Sturmian bounds for Li₆H₁₂²⁹⁺ as an octahedron with a larger concentric cuboctahedron

Nuclei 1–6 (charge 3) are 0.64 from the origin along ±x, ±y and ±z; nuclei 7–18 (charge 1) are 0.96 from the origin along the permutations of (±1,±1,0). They are held fixed. An electron in ℝ³, at distances r₁, …, r₁₈ from them, has H = −½Δ − 3/r₁ − … − 3/r₆ − 1/r₇ − … − 1/r₁₈ in atomic units. We enclose its ground energy E.

Bounds are rounded outwards (lower ones down, upper ones up), and the ratios Mv/v up for E's lower bound and down for its upper one. Gaps and percentages of −E come from the printed bounds.

The point group Oh makes the sites within {1–6} and {7–18} equivalent. The table gives the distances Rᵢⱼ, the potential of the other charges Zⱼ, and ⟨H⟩ (rounded up) in each nucleus's own 1s orbital. Distances, overlaps and matrices are shown rounded, but used unrounded.
site | to 1–6 | to 7–18 | Σ Zⱼ/Rᵢⱼ | 1s energy
1 | 0.905 (×4), 1.28 | 0.680 (×4), 1.15 (×4), 1.48 (×4) | 27.6 | −31.6
7 | 0.680 (×2), 1.15 (×2), 1.48 (×2) | 0.96 (×4), 1.36 (×2), 1.66 (×4), 1.92 | 26.6 | −20.0
Site 1 gives E ≤ −31.6, and merging all 30 units of charge gives E ≥ −450.

In the inner product of −½Δ + k²/2, k/rᵢ = Σₙ Pᵢₙ/n, where Pᵢₙ projects on the n² Sturmians of shell n about site i (hydrogen orbitals, all with exponent k). So H ≥ −k²/2 exactly when K = Σ ZᵢPᵢₙ/n is at most k (Birman–Schwinger). Past shell N, replacing 1/n by 1/(N+1) raises K and gives a lower bound on E, while replacing it by 0 gives an upper bound. As Σₙ Pᵢₙ = 1, either leaves a finite matrix.

For N = 1, K ≤ 15 + ½Σ ZᵢPᵢ₁, and that sum's nonzero eigenvalues are those of Mᵢⱼ = S(Rᵢⱼ)Zⱼ, with the overlap S(R) = (1+kR)e^(−kR). For a positive v, the top one lies between the least and greatest (Mv)ᵢ/vᵢ (Collatz–Wielandt). At k = 16.7, S(0.680) = 0.00014 and the rest are under 0.0005. With v = 1 the greatest ratio is 3.001. So K ≤ 15 + 3.001/2 ≤ 16.7, and E ≥ −139.445.
For the upper bound, K ≥ Σ ZᵢPᵢ₁. At k = 4.4, S(0.680) = 0.200, S(0.905) = 0.093, S(0.96) = 0.076, S(1.15) = 0.038, S(1.28) = 0.024, S(1.36) = 0.018, S(1.48) = 0.011, S(1.66) = 0.0055 and S(1.92) = 0.0020. Here are M, with its columns summed over equivalent sites, and a v:
M | 1–6 | 7–18 | v | Mv/v
1 | 4.186 | 0.997 | 3 | 4.518
7 | 1.496 | 1.366 | 1 | 5.853
So K reaches 4.518 ≥ 4.4, and E ≤ −9.68.

For N = 2, K ≤ 10 + Σ Zᵢ(2Pᵢ₁/3 + Pᵢ₂/6). The ground state is positive, hence symmetric, which leaves 6 functions: the 1s, the 2s and the 2p that points away from the centroid, each summed over equivalent sites and divided by the root of their number. With w = kR, overlaps along a bond are e^(−w) times −2w²/3 (1s, 2s), 1+w−2w²/3+w³/3 (2s, 2s), 2w(1+w)/3 (1s, facing 2p), w(1+w−w²)/3 (2s, facing 2p), 1+w−w³/3 (parallel 2pσ) and 1+w+w²/3 (2pπ). At k = 12.1, let G be the Gram matrix, and d be 12.1 − 10 divided by 2Zᵢ/3 or Zᵢ/6. Then G ≤ diag(d) proves K ≤ k.
G | 1s on 1–6 | 2s on 1–6 | 2p on 1–6 | 1s on 7–18 | 2s on 7–18 | 2p on 7–18 | d
1s on 1–6 | 1.001 | −0.006 | −0.004 | 0.007 | −0.034 | −0.029 | 1.05
2s on 1–6 | −0.006 | 1.026 | 0.020 | −0.034 | 0.115 | 0.092 | 4.2
2p on 1–6 | −0.004 | 0.020 | 1.017 | 0.002 | −0.006 | 0.011 | 4.2
1s on 7–18 | 0.007 | −0.034 | 0.002 | 1.000 | −0.003 | −0.002 | 3.15
2s on 7–18 | −0.034 | 0.115 | −0.006 | −0.003 | 1.016 | 0.009 | 12.6
2p on 7–18 | −0.029 | 0.092 | 0.011 | −0.002 | 0.009 | 1.006 | 12.6
diag(d) − G has the positive pivots 0.0492, 3.17, 3.18, 2.15, 11.6 and 11.6, so E ≥ −73.205.

More shells, with k tuned, give these bounds in interval arithmetic. Only functions invariant under Oh are needed, as the ground state is positive.
N | functions | tail 30/(N+1) | lower | upper | gap/(−E) | time
1 | 2 | 15 | −137 | −10 | 351% | 20 ms
2 | 6 | 10 | −72.1 | −16.3 | 154% | 10 ms
3 | 13 | 15/2 | −48.1 | −23.0 | 69% | 20 ms
4 | 23 | 6 | −39.1 | −28.8 | 28% | 10 ms
6 | 58 | 30/7 | −36.5 | −34.9 | 4.4% | 20 ms
8 | 116 | 10/3 | −36.25 | −35.98 | 0.75% | 30 ms
12 | 327 | 30/13 | −36.175 | −36.112 | 0.17% | 0.1 s
16 | 704 | 30/17 | −36.162 | −36.135 | 0.075% | 0.6 s
20 | 1295 | 10/7 | −36.157 | −36.143 | 0.039% | 2.2 s
From N = 12 to 20 the gap falls like N^−2.9. The upper bound passes site 1's −31.6 by N = 6. An uncertified Ritz calculation in 630 Gaussians gives −36.151.

A cut only misprices the weight beyond it. Here, uncertified, are the N = 20 trial state's weights ⟨Pᵢₙ⟩ in percent, the Gaussians' ⟨1/rᵢ⟩ = −∂E/∂Zᵢ, and the same derivative of the N = 2 lower bound.
site | n=1 | 2 | 3 | 4 | 5 | 6 | 7 | n>7 | ⟨1/rᵢ⟩ | at N=2
1 | 6.1 | 12.9 | 22.3 | 27.9 | 20.4 | 7.0 | 1.3 | 2.1 | 1.54 | 5.32
7 | 0.4 | 2.8 | 11.0 | 22.6 | 26.4 | 19.9 | 10.9 | 6.0 | 1.04 | 3.99
So ⟨−½Δ⟩ ≈ −36.15 + 18×1.54 + 12×1.04 ≈ 4.1. Cutting only some sites from 16 shells to 2 drops the lower bound from −36.17 to −46.51 for {1–6} (29% of −E) and −45.16 for {7–18} (25%).

Multiplying every length by t, at N = 16, with the nuclear repulsion U ≥ 408.6/t:
t | E | gap/(−E) | E + U at least
0.25 | [−114.343, −114.330] | 0.011% | 1520
0.5 | [−65.837, −65.822] | 0.023% | 751
0.75 | [−46.568, −46.548] | 0.043% | 498
1 | [−36.162, −36.135] | 0.075% | 372
1.25 | [−29.640, −29.603] | 0.12% | 297
1.5 | [−25.176, −25.123] | 0.21% | 247
2 | [−19.52, −19.39] | 0.67% | 184
E rises with t (Lieb–Simon), so each row's lower bound holds out to the next, starting from −450 at t = 0. That keeps E + U above Li²⁺'s −4.5 for all t ≤ 2.